A ring of 17 squares around 1/2 of a flux quantum

· A B C D ·
E F G ○ H I
J ○ ○ ○ ○ K
L M N O P Q

A flux f = 1/2 threads the hole ○, and the lettered unit squares are field-free, with Neumann walls. Bound the lowest eigenvalue λ₁ of the continuum magnetic Laplacian.

Bounds, including those on the difference between two levels, are rounded outwards (lower ones down, upper ones up). Gaps and that difference come from the printed bounds.

For an upper bound, let ψ have constant modulus, and let its phase change only across the strips from the hole to the outside: C, J, K, M, N, O and P of length 1; AF, BG, DH and HI of length 2; EFG of length 3. They cross at right angles in F, G and H, and add like resistors, to Σ1/length = 28/3, so λ₁ ≤ π²/(17×28/3) ≤ 0.0623.

From below, split ψ into its means on the squares and a remainder, which costs at least π². That gives 1/λ₁ ≤ 1/a + 1/π², where a is the lowest level of the squares' graph Laplacian, with the phase π on LM. Less 0.0341, that matrix has these Gaussian pivots:

square | neighbours | diagonal | pivot
A | B F | 1.9659 | 1.966
B | A C G | 2.9659 | 2.457
C | B D | 1.9659 | 1.559
D | C H | 1.9659 | 1.324
E | F J | 1.9659 | 1.966
F | A E G | 2.9659 | 1.802
G | B F | 1.9659 | 0.482
H | D I | 1.9659 | 1.055
I | H K | 1.9659 | 1.018
J | E L | 1.9659 | 0.942
K | I Q | 1.9659 | 0.935
L | J M | 1.9659 | 0.849
M | L N | 1.9659 | 0.788
N | M O | 1.9659 | 0.698
O | N P | 1.9659 | 0.532
P | O Q | 1.9659 | 0.088
Q | K P | 1.9659 | 0.017

All 17 are positive, so a > 0.0341 and λ₁ ≥ 0.0339. On Crouzeix–Raviart triangles of diameter h:

h | edges | Liu's bound | linear Ritz | gap/Ritz | time
1 | 118 | 0.0378 | 0.0448 | 16% | 20 ms
1/2 | 440 | 0.0395 | 0.0424 | 6.8% | 30 ms
1/4 | 1696 | 0.0403 | 0.0415 | 2.9% | 60 ms
1/8 | 6656 | 0.04063 | 0.04107 | 1.1% | 0.2 s

Given Liu's bound on a higher level, Lehmann–Goerisch with quartic elements encloses two.

f | graph bound | given | λ₁ | λ₂ | strips' bound
1/10 | 0.00153 | λ₃ ≥ 0.232 | 0.001917 to 0.001918 | 0.1542 to 0.1544 | 3π²/11900 ≤ 0.00249
1/5 | 0.00616 | λ₃ ≥ 0.272 | 0.007650 to 0.007651 | 0.1236 to 0.1238 | 3π²/2975 ≤ 0.00996
3/10 | 0.0137 | λ₃ ≥ 0.316 | 0.01711 to 0.01712 | 0.09573 to 0.09575 | 27π²/11900 ≤ 0.0224
2/5 | 0.0242 | λ₃ ≥ 0.358 | 0.02990 to 0.02991 | 0.07171 to 0.07172 | 12π²/2975 ≤ 0.0399
9/20 | 0.0301 | λ₃ ≥ 0.376 | 0.03681 to 0.03682 | 0.06198 to 0.06199 | 243π²/47600 ≤ 0.0504
1/2 | 0.0339 | λ₃ ≥ 0.384 | 0.04084 to 0.04085 | 0.05701 to 0.05703 | 3π²/476 ≤ 0.0623

At f = 1/2 they avoid crossing by 0.0161 to 0.0162, and the lower quartic state has these probabilities, in percent and uncertified:

   · 10.6 10.5  9.5  8.2    ·
 8.7 10.0 10.7    ○  6.7  5.2
 6.6    ○    ○    ○    ○  3.2
 4.5  2.6  0.8  0.1  0.5  1.6